Barta's bound for the Heisenberg model on a 12-site fragment of the simple cubic lattice

For 12 spins 1/2, H = Σ Sᵢ·Sⱼ over 17 bonds: 1–2, 1–3, 1–5, 2–4, 2–6, 3–4, 3–7, 4–8, 5–6, 5–7, 6–8, 7–8, 7–10, 8–11, 9–10, 10–11, 11–12. Bound the lowest energy E with total Sᶻ = 0, and the step from E to the lowest energy with Sᶻ = 1.

Bounds are rounded outwards (lower ones down, upper ones up) unless marked “about”. Errors and the step's range come from the printed bounds.

Rotating the sublattice {1,4,6,7,9,11} by π about z (Marshall) makes every exchange element −1/2, so E ≥ min Hψ/ψ for any ψ > 0 on the 924 configurations with 6 spins down. By Lieb–Mattis the ground state has spin (6 − 6)/2 = 0, so E is its energy. If a counts antiparallel bonds, ψ = 1 has Hψ/ψ = 4.25 − a. As a is at most 17 and averages 17×2×6×6/(12×11) = 102/11, −12.75 ≤ E ≤ −5.022.

Take ψ = tᵃ with t = 1.28. Exchanging an antiparallel bond's spins adds −½t^(the change in a) to the diagonal energy. The worst configuration at each a:
a | configurations | down spins of the worst | Hψ/ψ
17 | 2 | {1,4,6,7,9,11} | −4.25 − ½(2t⁻² + 8t⁻⁴ + 6t⁻⁵ + t⁻⁶) ≥ −7.338
15 | 8 | {2,3,5,8,9,11} | −3.25 − ½(3 + t⁻² + 4t⁻³ + 7t⁻⁴) ≥ −7.313
13 | 34 | {2,4,5,7,9,11} | −2.25 − ½(5 + 2t⁻¹ + 3t⁻² + 2t⁻³ + t⁻⁴) ≥ −7.110
12 | 46 | {3,4,5,6,9,11} | −1.75 − ½(2t + 5 + 2t⁻¹ + 2t⁻² + t⁻³) ≥ −7.161
11 | 160 | {1,4,6,8,9,11} | −1.25 − ½(t⁶ + 5 + 4t⁻² + t⁻⁴) ≥ −7.356
10 | 150 | {1,2,4,5,10,11} | −0.75 − ½(2t² + 4t + 4) ≥ −6.949
9 | 190 | {1,3,4,8,9,11} | −0.25 − ½(2t³ + 3t² + 4) ≥ −6.805
8 | 180 | {1,2,3,4,10,11} | 0.25 − ½(2t⁴ + 2t³ + 2t + 2) ≥ −6.812
7 | 100 | {2,4,6,8,9,11} | 0.75 − ½(t⁶ + 3t⁴ + 3) ≥ −6.976
6 | 42 | {3,4,7,8,10,11} | 1.25 − ½(2t⁵ + 2t⁴ + 2t²) ≥ −6.509
5 | 10 | {1,3,5,7,9,10} | 1.75 − ½(t⁶ + 4t⁴) ≥ −5.818
4 | 2 | {1…6} | 2.25 − ½(4t³) ≥ −1.945
So E ≥ −7.356. Raising t worsens the row a = 11, and lowering it a = 17. Numerically, those values of a hold 20% and 18% of the true state's weight.

For comparison, H is the sum of the stars of 1, 3 and 4 bonds around {1,4,6,7,9,11}, with the minima −(1 + 2)/4, −(3 + 2)/4 and −(4 + 2)/4, so E ≥ −0.75 − 4×1.25 − 1.5 = −7.25.

The eigenvector certifies −6.65853 ≤ E ≤ −6.65852. Barta's and Rayleigh's bounds, each optimized, with parameters counted after symmetry and errors relative to that upper end:
  tᵃ (1 parameter): −7.348 (10%) and −6.348 (4.7%)
  a factor per bond (8 parameters): −7.030 (5.6%) and −6.535 (1.9%)
  + pairs at distance 2 (16 parameters): −6.996 (5.1%) and −6.568 (1.4%)
  + all pairs (22 parameters): −6.926 (4.0%) and −6.624 (0.52%)
Rayleigh's best t is about 1.394, and at its unrounded value Barta's bound is about −10.1.

With 5 spins down, such functions give [−6.472, −6.148]. So by them alone the singlet–triplet gap lies between −6.472 + 6.624 = 0.152 and −6.148 + 6.926 = 0.778. That sector's eigenvector certifies [−6.17918, −6.17917], and the two eigenvectors narrow the difference to [0.47934, 0.47936].